Raising a lower bound one Pauli string at a time: three C–N σ bonds of trimethylamine with its N–C4 bond stretched to 1.95 Å

Trimethylamine (C₃H₉N, SMILES CN(C)C, with its heavy atoms numbered from the left), with its N–C4 bond stretched from 1.45 to 1.95 Å. Bond lengths in Å: C1–N, N–C3 1.45. We keep 6 electrons in 6 atom-centred combinations of RHF/6-31G* orbitals, and freeze the other 28. They are 1 = sp(C1→N), 2 = sp(N→C1), 3 = sp(N→C3), 4 = sp(C3→N), 5 = sp(N→C4), 6 = sp(C4→N).

We keep only the states in which each of the orbital pairs (1, 2), (3, 4) and (5, 6) holds one up and one down electron. Each electron is then a qubit, which is 0 in the first orbital of its pair and 1 in the second. Qubits 1, 2 and 3 are the pairs' up electrons, and 4, 5 and 6 their down electrons. Leaving out states can only raise the energy, so a lower bound for these qubits is not one for the whole active space. In Pauli strings, with rounded coefficients in millihartree and without its constant or any very small terms, H is defined as the average of this sum and its image under the exchange of qubits 1 ↔ 4, 2 ↔ 5 and 3 ↔ 6:
−975 X1 + 164 Z1 − 975 X2 − 164 Z2 − 426 X3 − 99 Z3 + 2 X1X2 − 9 X1Z2 + 2 Y1Y2 + 9 Z1X2 − 87 Z1Z2 − 9 X1Z3 + 2 Y1Y3 + 14 Z1X3 − 92 Z1Z3 + 16 X1X4 + 9 X1Z4 + 170 Z1Z4 + 3 X1X5 − 13 X1Z5 + 13 Z1X5 − 117 Z1Z5 + 4 X1X6 − 8 X1Z6 + 20 Z1X6 − 123 Z1Z6 − 9 X2Z3 − 2 Y2Y3 − 14 Z2X3 + 92 Z2Z3 + 16 X2X5 − 9 X2Z5 + 170 Z2Z5 + 4 X2X6 − 8 X2Z6 − 20 Z2X6 + 123 Z2Z6 + 11 X3X6 − 9 X3Z6 + 174 Z3Z6

E₀ is the lowest eigenvalue of this H. Its energy is linear in the moments, the expectation values of Pauli strings. As H is real, we can take the state to be real, so that strings with an odd number of Y's have moment zero. We also average the state over the exchange, so that a string and its image have the same moment. Minimizing ⟨H⟩ over all values of the moments that meet a chosen set of necessary conditions is a semidefinite program, and gives a lower bound (the moment or sum-of-squares hierarchy, or bootstrap).

The conditions that we impose are:
- Box bounds: every moment is within ±1.
- The square O†O has ⟨O†O⟩ ≥ 0 for every real combination O of the operators in a chosen basis, so that their moment matrix ⟨A†B⟩ is positive semidefinite. The basis can hold 1 and any string on one or two qubits, times i if it has an odd number of Y's. Products follow from X² = Y² = Z² = 1, XY = iZ, YZ = iX and ZX = iY. A moment enters the program when it first appears in H or in a condition, so a larger basis can bring new unknowns. So we test a candidate on the known part of its matrix, leaving out the operators whose products with it are new moments.

This H is small enough to diagonalize, so we do that first. To make a trial state, we take the main kets of the exact lowest state, and optimize and round their amplitudes. This trial state, which we don't normalize, gives an upper bound. Its kets give the qubits in order, with Z = 1 on 0 and Z = −1 on 1.
ψ = 50|011100⟩ + 50|100011⟩ + 48|001100⟩ + 48|111100⟩ + 48|100001⟩ + 48|100111⟩ + 45|101000⟩ + 45|111000⟩ + 45|101010⟩ + 45|001110⟩ + 45|101110⟩ + 45|110001⟩ + 45|000101⟩ + 45|010101⟩ + 45|110101⟩ + 45|000111⟩ + 43|101100⟩ + 43|100101⟩ + 38|010100⟩ + 38|100010⟩ + 37|110000⟩ + 37|000110⟩ + 36|001000⟩ + 36|111110⟩ + 36|000001⟩ + 36|110111⟩ + 34|100000⟩ + 34|011000⟩ + 34|000100⟩ + 34|110100⟩ + 34|100110⟩ + 34|011110⟩ + 34|000011⟩ + 34|110011⟩ + 32|001010⟩ + 32|111010⟩ + 32|010001⟩ + 32|101101⟩ + 32|010111⟩ + 31|101001⟩ + 31|001101⟩ + 31|111101⟩ + 31|101111⟩ + 30|010000⟩ + 30|000010⟩ + 30|110010⟩ + 30|010110⟩ + 29|000000⟩ + 29|110110⟩ + 28|100100⟩ + 27|011101⟩ + 27|101011⟩ + 26|111001⟩ + 26|001111⟩ + 22|010010⟩ + 21|011010⟩ + 21|001001⟩ + 21|010011⟩ + 21|111111⟩ + 16|011001⟩ + 16|001011⟩ + 16|111011⟩ + 16|011111⟩ + 9|011011⟩
Its energy is U ≈ −2432.003. By the gap we mean U minus the lower bound, and by a gain or loss a rise or fall of the lower bound. We also use E₀ to judge our progress and decide when to stop.

We start with these operators in the basis:
Basis: 1, X1, iY1, Z1, X2, iY2, Z2, X3, iY3, Z3, X4, iY4, Z4, X5, iY5, Z5, X6, iY6, Z6
The bound is then −2438.95.

At each step we look for single operators or small groups that would rule out the current minimizer, and shortlist them, mainly by cheap estimates that use ψ. We try each candidate by solving again, and keep the one that raises the bound most per operator. Those that we show or work through are picked afterwards: the winner, and a sample that favours large gains and violations. Choices are made before rounding, and ties or very near ties are broken arbitrarily. Gains, losses and computed bounds follow from the rounded gaps, so a very small gain or loss shows as zero. Moments, matrix entries, weights and other diagnostics are each rounded from unrounded values, so they can disagree in the last digits, or show as zero when small. Numbers are computed in floating point unless they are called proved. Proved bounds are rounded outwards, and the windows between them come from the printed numbers. By the minimizer we mean the optimal moments, taken near their analytic centre if they aren't unique.

The dual solution is a certificate: it writes ⟨H⟩ as the bound plus nonnegative terms, such as weighted squares. A term's slack is its value in ψ, so the slacks add up to the gap and show where the bound, or ψ, falls short. In a tight certificate, an operator's square can therefore have a large weight only if the operator nearly annihilates ψ. A certificate's split into squares isn't unique, so squares that we quote in different places can come from different splits. If a square averages to −v at the minimizer, forcing it up to zero should raise the bound by about kv²/2, where k is its stiffness. A new operator often gains more than that, since it allows other squares too. One extra solve gives the stiffness of every square: 1/k = gᵀ(∇²Φ)⁻¹g, where g is the gradient of that average with respect to the independent moments, and Φ = −μ Σ log det is the interior-point solver's barrier, summed over the blocks and scalar inequalities, at the central path's point with μ = gap/200.

Step 1. The gap is 6.95. We try 29 candidates, and show 9.
Terms with most slack, taking at most one from each block: the square of Z3 + Z6 − 0.61 iY3 − 1.55 + … with weight 13 has 3.3.
The off-diagonal moments that lower the minimizer's energy most, relative to ψ, are ⟨X3X6⟩ = 0.66 (0.98 in ψ; coefficient 11 in ⟨H⟩, counting every term with this moment), ⟨X1X4⟩ = 0.90 (0.97 in ψ; coefficient 16 in ⟨H⟩) and ⟨X2X5⟩ = 0.90 (0.97 in ψ; coefficient 16 in ⟨H⟩).
add | lowest eigenvector of the enlarged matrix | eigenvalue −v | eigenvector's square in ψ | k | kv²/2 | gain
iX1Y4 | 0.7 iY4 − 0.4 Z4 − 0.4 iX1Y4 + 0.2 X1 + … | −0.025 | 0.0089 | 12000 | 3.8 | 1.42
Z1X4 | 0.8 Z1 − 0.5 iY1 − 0.4 Z1X4 − 0.2 + … | −0.020 | 0.0028 | 15000 | 3.0 | 1.35
X3X5 | 0.5 X5 + 0.5 X3 − 0.5 X3X5 − 0.5 + … | −0.076 | 0.0050 | 310 | 0.90 | 0.31
iX3Y6 | 0.7 iY6 − 0.4 Z6 − 0.4 iX3Y6 − 0.3 Z3 + … | −0.11 | 0.012 | 1400 | 8.5 | 3.94
X3Z6 | 0.7 Z6 − 0.5 iY6 − 0.4 X3Z6 + 0.3 iY3 + … | −0.11 | 0.013 | 1400 | 8.5 | 3.92
iY3X6 | 0.7 iY3 − 0.4 Z3 − 0.4 iY3X6 − 0.3 Z6 + … | −0.11 | 0.012 | 1400 | 8.5 | 3.94
iY3Z6 | 0.6 X6 + 0.6 X3 − 0.4 iY3Z6 − 0.2 + … | −0.19 | 0.015 | 590 | 11 | 3.69
Z3X6 | 0.7 Z3 − 0.5 iY3 − 0.4 Z3X6 + 0.3 iY6 + … | −0.11 | 0.013 | 1400 | 8.5 | 3.92
iZ3Y6 | 0.6 X3 + 0.6 X6 − 0.4 iZ3Y6 − 0.2 + … | −0.19 | 0.015 | 590 | 11 | 3.69
We keep iX3Y6. The new certificate has iX3Y6 in the square of Z3 − 0.88 iY3 + 0.27 Z6 + 0.25 iX3Y6 + …, with weight 162.

Step 2. The gap is 3.01. We try 29 candidates, and show 10.
Terms with most slack: the square of Z4 − Z5 + 0.96 Z1 + 3.37 + … with weight 6.5 has 1.1.
The minimizer has ⟨X1X4⟩ = 0.903 (0.97 in ψ; coefficient 16 in ⟨H⟩), ⟨X1⟩ = 0.972 and ⟨Y1Y4⟩ = 0.177. For O = iY4 − 0.5 Z4 − 0.5 iX1Y4 − 0.2 iY1,
⟨O†O⟩ = 1.54 − 2⟨X1⟩ − 0.4⟨Y1Y4⟩ + 0.5⟨X1X4⟩ = 1.540 − 1.944 − 0.071 + 0.452 = −0.023, against 0.012 in ψ.
Adding iX1Y4 would bring in 5 new moments, and give the enlarged matrix the lowest eigenvalue −0.024, whose eigenvector's square has stiffness 13000, which suggests a gain of 3.7, except that a gain can't exceed the gap. It gains 1.23.
Gains from other candidates: X1X4 → 0.94; iX1Y4 and X1Z4 → 1.23; iY1X4 → 1.23; Z1X4 → 1.18; X2X5 → 0.94; iX2Y5 → 1.23; iY2X5 → 1.23; iY2X5 and Z2X5 → 1.24; X3Z6 → 0.18.
We keep iX1Y4. The new certificate has iX1Y4 in the square of Z1 − 0.97 iY1 + 0.17 Z4 + 0.11 iX1Y4 + …, with weight 482.

Step 3. The gap is 1.781. We try 29 candidates, and show 9.
Off the diagonal, the energy is lowered most by ⟨X2X5⟩ = 0.90 (0.97 in ψ; coefficient 16 in ⟨H⟩), ⟨X1X6⟩ = 0.87 (0.91 in ψ; coefficient 4 in ⟨H⟩), ⟨X2X6⟩ = 0.889 (0.908 in ψ; coefficient 4 in ⟨H⟩) and ⟨Z2X3⟩ = 0.126 (0.122 in ψ; coefficient −14 in ⟨H⟩).
The minimizer has ⟨X2X5⟩ = 0.904 (0.97 in ψ; coefficient 16 in ⟨H⟩), ⟨X2⟩ = 0.972, ⟨Y2Y5⟩ = 0.18 and ⟨Z2Z5⟩ = −0.15. For O = X2 + 0.9 X5 − 0.3 iZ2Y5 − 1.8,
⟨O†O⟩ = 5.14 + 1.8⟨X2X5⟩ − 0.6⟨Y2Y5⟩ − 6.84⟨X2⟩ + 0.54⟨Z2Z5⟩ = 5.140 + 1.627 − 0.108 − 6.648 − 0.081 = −0.070, against 0.051 in ψ.
Adding iZ2Y5 would bring in 6 new moments, and give eigenvalue −0.032 and stiffness 1900, so we expect 1.0. It gains 1.037.
Other candidates:
add | eigenvector | −v | in ψ | k | kv²/2 | gain
iX2Y5 | 0.7 iY5 − 0.4 Z5 − 0.4 iX2Y5 + 0.2 + … | −0.024 | 0.0028 | 13000 | 3.7 | 1.203
iX2Y5, X2Z5 | 0.5 iY5 − 0.5 iX2Y5 − 0.5 Z5 + 0.5 X2Z5 + … | −0.067 | 0.0005 | 2000 | 4.5 | 1.216
iY2X5 | 0.7 iY2 − 0.4 Z2 − 0.4 iY2X5 + 0.2 + … | −0.024 | 0.0028 | 13000 | 3.7 | 1.203
iY2X5, Z2X5 | 0.5 iY2 − 0.5 iY2X5 − 0.5 Z2 + 0.5 Z2X5 + … | −0.067 | 0.0005 | 2000 | 4.5 | 1.222
Y2Y5 | 0.4 X2 + 0.4 X5 + 0.1 Y2Y5 − 0.8 + … | −0.020 | 0.0023 | 18000 | 3.6 | 1.019
iY2Z5 | 0.6 X5 + 0.5 X2 − 0.2 iY2Z5 − 0.5 + … | −0.032 | 0.013 | 1900 | 1.0 | 1.037
Z2Z5 | 0.4 X2 + 0.4 X5 − 0.1 Z2Z5 − 0.8 + … | −0.019 | 0.0034 | 18000 | 3.2 | 0.959
iX3Y5, X3Z5 | 0.5 iY5 − 0.5 iX3Y5 − 0.5 Z5 + 0.5 X3Z5 + … | −0.012 | 0.0012 | 1500 | 0.11 | 0.155
We keep iX2Y5.

Step 4. The gap is 0.578. We try 29 candidates, and show 9.
Terms with most slack: the square of Z3 − 0.74 iY3 − 0.69 Z1 + 0.69 Z2 + … with weight 130 has 0.24.
The minimizer has ⟨X1X6⟩ = 0.885 (0.908 in ψ; coefficient 4 in ⟨H⟩), ⟨X1⟩ = 0.974 and ⟨X3⟩ = 0.926. For O = X3 + X4 − X3X4 − 1,
⟨O†O⟩ = 4 + 4⟨X1X6⟩ − 4⟨X1⟩ − 4⟨X3⟩ = 4.000 + 3.540 − 3.896 − 3.704 = −0.060, against 0.020 in ψ.
Adding X3X4 would bring in 9 new moments, and give eigenvalue −0.014 and stiffness 75, so we expect 0.007. It gains 0.007. The new minimizer satisfies this square mainly by moving ⟨X1X6⟩ from 0.885 to 0.900.
Other candidates:
add | eigenvector | −v | in ψ | k | kv²/2 | gain
X1X5 | 0.5 X1X5 − 0.5 X1 − 0.5 X5 + 0.5 + … | −0.018 | 0.0021 | 420 | 0.068 | 0.032
iX1Y5, X1Z5 | 0.5 iY5 − 0.5 iX1Y5 − 0.5 Z5 + 0.5 X1Z5 + … | −0.020 | 0.0004 | 420 | 0.084 | 0.044
X2X4 | 0.5 X2X4 − 0.5 X2 − 0.5 X4 + 0.5 + … | −0.018 | 0.0021 | 420 | 0.068 | 0.032
X2Z4 | 0.8 Z4 − 0.6 iY4 − 0.2 X2Z4 + 0.09 iY1 + … | −0.0028 | 0.0020 | 7900 | 0.031 | 0.033
iZ3Y5 | 0.6 X3 − 0.5 X6 + 0.5 X5 − 0.07 iZ3Y5 + … | −0.0041 | 0.0068 | 3200 | 0.027 | 0.029
X3Z6 | 0.6 X3Z6 − 0.5 iY6 − 0.4 iX3Y6 + 0.4 Z6 + … | −0.0045 | 0.00071 | 49000 | 0.50 | 0.172
iY3X6 | 0.5 Z3 − 0.5 Z6 + 0.4 iX3Y6 − 0.4 iY3X6 + … | −0.0019 | 0.0020 | 32000 | 0.058 | 0.041
Z3X6 | 0.6 Z6 − 0.5 iY3 + 0.5 Z3X6 − 0.3 iX3Y6 + … | −0.0035 | 0.0012 | 58000 | 0.36 | 0.176
We keep Z3X6. To see why Z3X6 and iY3 go together, note that Z3X6|010101⟩ = iY3|011100⟩. These kets have amplitudes 45 and 50 in ψ, so they cancel in Z3X6 − 0.9 iY3. Its square averages to 0.049 in ψ, against 1.0 for Z3X6 alone. The new certificate has Z3X6 in the square of iY6 − 0.95 Z6 − 0.56 Z3 + 0.49 iY3 − 0.32 Z3X6 + 0.16 + …, with weight 77, and its cross terms with Z3X6 supply −8.0 of the coefficient −9 of ⟨X3Z6⟩ in ⟨H⟩.

Step 5. The gap is 0.402. We try 29 candidates, and show 8.
Terms with most slack: the square of Z1 − Z2 − 0.9 iY1 + 0.9 iY2 + … with weight 191 has 0.16.
The minimizer has ⟨X1X5⟩ = 0.933 (0.952 in ψ; coefficient 3 in ⟨H⟩), ⟨X1⟩ = 0.974 and ⟨X2⟩ = 0.974. For O = X2 + X4 − X2X4 − 1,
⟨O†O⟩ = 4 + 4⟨X1X5⟩ − 4⟨X1⟩ − 4⟨X2⟩ = 4.000 + 3.732 − 3.896 − 3.896 = −0.060, against 0.0085 in ψ.
Adding X2X4 would bring in 10 new moments, and give eigenvalue −0.016 and stiffness 320, so we expect 0.041. It gains 0.019.
Other candidates:
add | eigenvector | −v | in ψ | k | kv²/2 | gain
X1X5 | 0.5 X1X5 − 0.5 X1 − 0.5 X5 + 0.5 + … | −0.016 | 0.0021 | 320 | 0.041 | 0.019
iX1Y5 | 0.7 iY5 − 0.5 Z5 + 0.2 X4 − 0.2 iX1Y5 + … | −0.0030 | 0.0022 | 4700 | 0.021 | 0.036
iY1X5 | 0.7 iY1 − 0.5 Z1 − 0.2 X2 − 0.2 iY1X5 + … | −0.0031 | 0.0023 | 4700 | 0.023 | 0.031
X1X6 | 0.5 X1 − 0.5 X1X6 + 0.5 X6 − 0.5 + … | −0.018 | 0.0049 | 80 | 0.013 | 0.014
iY1Z6 | 0.5 X1 + 0.5 X6 − 0.5 X3 + 0.06 iY1Z6 + … | −0.0039 | 0.0069 | 2600 | 0.020 | 0.020
iX2Y4 | 0.7 iY4 − 0.5 Z4 − 0.2 X5 − 0.2 iX2Y4 + … | −0.0030 | 0.0022 | 4700 | 0.021 | 0.036
X2X6 | 0.5 X2 − 0.5 X2X6 + 0.5 X6 − 0.5 + … | −0.018 | 0.0049 | 80 | 0.013 | 0.014
We keep iX1Y5.

Step 6. The gap is 0.366. We try 29 candidates, and show 8.
add | eigenvector | −v | in ψ | k | kv²/2 | gain
X2X3 | 0.5 X2 − 0.5 X2X3 + 0.5 X3 − 0.5 + … | −0.021 | 0.0023 | 140 | 0.031 | 0.018
X2X6 | 0.5 X2 − 0.5 X2X6 + 0.5 X6 − 0.5 + … | −0.029 | 0.0049 | 140 | 0.059 | 0.028
iX2Y6, X2Z6 | 0.5 iX2Y6 − 0.5 iY6 − 0.5 X2Z6 + 0.5 Z6 + … | −0.032 | 0.0016 | 140 | 0.072 | 0.051
X3X4 | 0.5 X4 − 0.5 X3X4 + 0.5 X3 − 0.5 + … | −0.028 | 0.0049 | 150 | 0.059 | 0.029
X3X5 | 0.5 X5 − 0.5 X3X5 + 0.5 X3 − 0.5 + … | −0.028 | 0.0049 | 140 | 0.055 | 0.026
iX3Y5 | 0.7 iY5 − 0.5 Z5 + 0.2 iX3Y6 − 0.2 iX3Y5 + … | −0.0046 | 0.0026 | 3400 | 0.036 | 0.037
iY3Z6 | 0.3 X6 + 0.2 X3 − 0.2 iY3Z6 − 0.9 + … | −0.0075 | 0.0046 | 3000 | 0.084 | 0.073
iZ3Y6 | 0.3 X3 + 0.2 X6 − 0.2 iZ3Y6 − 0.9 + … | −0.0076 | 0.0046 | 3000 | 0.087 | 0.075
We keep iZ3Y6.

With 6 operators added, the bound is −2432.294 and the gap is 0.291. We stop here, because little is left to gain in this way.

Putting every allowed operator into the basis would leave a gap of 0.164.

A cheaper search takes the candidate with the highest score per operator at each step, without trying the others. Let −v be the lowest eigenvalue that the candidate's block would have at the minimizer, and s the average in ψ of that eigenvector's square. From the same start, each score picks up to 6 operators, and stops sooner if it finds no candidate that fits. These are its picks, and the gap after each:
By the violation v: iY3Z6 → 3.26; X1X4 → 2.286; X2X5 → 1.394; X1X5 → 1.310; iY2Z5 → 1.078; iY1Z4 → 0.859.
By the relative violation v/(v + s): X1X5 → 6.76; Y3Y6 → 3.18; X3X6 → 3.04; X1Z4 → 1.911; Z2X5 → 0.761; X2X6 → 0.737.
By their product v²/(v + s): iY3Z6 → 3.26; X1X5 → 3.20; X2X5 → 2.249; X1X4 → 1.310; iY2Z5 → 1.078; Z1Z4 → 0.838.
By the estimate kv²/2, capped at gap × v/(v + s): iY3Z6 → 3.26; Y1Y4 → 2.194; iX2Y5 → 0.965; X1X4 → 0.815; iX3Y6 → 0.605; X3Z6 → 0.392.
The search above left 0.291 after 6 operators.

The sum-of-squares certificate for the conditions that we chose, rounded to rational numbers and verified in exact arithmetic, proves E₀ ≥ −2432.295. These are some of its main squares:
weight | operator | slack
486 | Z1 − 0.96 iY1 + 0.17 Z4 − 0.11 iY4 + … | 0.090
466 | Z2 − 0.97 iY2 + 0.18 Z5 − 0.12 iY5 + … | 0.089
115 | iY6 − 0.9 Z6 − 0.39 Z3 + 0.36 iY3 + … | 0.031
89 | Z3 − 0.91 iY3 + 0.36 iX3Y6 + 0.1 Z5 + … | 0.017
22 | iY5 − 0.96 Z5 − 0.15 iY2 + 0.14 X5 + … | 0.013
5.6 | iY4 − 0.91 Z4 − 0.27 X4 + 0.27 + … | 0.007
Note that Z1|111100⟩ = iY1|011100⟩. These kets have amplitudes 48 and 50 in ψ, so they cancel in Z1 − 0.96 iY1. Its square averages to 0.050 in ψ, against 1.0 for Z1 alone.
Note that Z2|001100⟩ = iY2|011100⟩. These kets have amplitudes 48 and 50 in ψ, so they cancel in Z2 − 0.96 iY2. Its square averages to 0.050 in ψ, against 1.0 for Z2 alone.
Note that iY6|100010⟩ = Z6|100011⟩. These kets have amplitudes 38 and 50 in ψ, so they cancel in iY6 − 0.76 Z6. Its square averages to 0.17 in ψ, against 1.0 for iY6 alone.

With the trial state, we have proved −2432.295 ≤ E₀ ≤ −2432.003, a window of 0.292. Our earlier diagonalization gave E₀ ≈ −2432.168, so the lower bound is off by 0.127 and the upper by 0.165.